Onsager's bound for 24 ions in an anisotropic harmonic trap

24 classical point ions move in three dimensions, each of charge q = 1. A pair at distance r has the energy qq′/r, and the trap gives each particle (x² + y² + 9z²)/2. Enclose the lowest energy E₀.

Bounds are rounded outwards (lower ones down, upper ones up), and the balanced spring constants down. Gaps come from the printed bounds.

Onsager's idea is to smear each charge over a ball of radius a. By Newton's theorem that can only lower the repulsions, and it adds the self-energy 3q²/(5a). The result is a charged fluid, whose energy is convex in its density, so it can't lie below the fluid's equilibrium.

The fluid. A uniform ellipsoid with charge Q = 24 cancels the trap if its semi-axes have the product 3Q/11 = 72/11 and its depolarizing factors are 1/11, 1/11 and 9/11. The semi-axes X, Y, Z = 3.6372, 3.6372, 0.4948 balance spring constants of 0.9999, 0.9999, 8.9995, just below the true ones, which keeps the bound valid. Its energy is 0.9Q² R_F(X², Y², Z²) = 518.4 × 0.398052 ≈ 206.35, with Carlson's elliptic integral.

Smearing also raises a particle's trap energy by (11/10)qa². The two costs are least at a³ = (3/11)q, when the ball has the fluid's density, and then total 0.9q²/a. So a = 0.6485, and with the unrounded a each particle costs 1.38782. Subtracting 33.31 gives E₀ ≥ 173.04.

The best of 300 numerical descents gives 173.04 ≤ E₀ ≤ 174.80. Smearing adds 2.019 to each of its second moments Σqx², which the table compares with the fluid's.
axis | fluid's edge | farthest particle | fluid's moment | crystal's | smeared crystal's
x | 3.64 | 2.82 | 63.50 | 58.23 | 60.25
y | 3.64 | 2.73 | 63.50 | 58.30 | 60.32
z | 0.49 | 0.00 | 1.175 | 0 | 2.019

Overlapping balls account for 0.9% of the gap (uncertified, from unrounded values): 36 pairs within 1.30, the closest at 1.07. The rest is the smeared crystal's energy above the fluid's. Relative to the correlation energy, 31.55, by which the crystal undercuts the 206.35 of the fluid, the gap is 5.6%. Other shapes, each at its best size, do no better:
smearing | lower bound | gap
hollow spheres | 171.37 | 11%
Gaussian clouds | 171.91 | 9.2%

By the virial theorem the trap holds a third of E₀, so in any ground state its energy is between 57.68 and 58.27.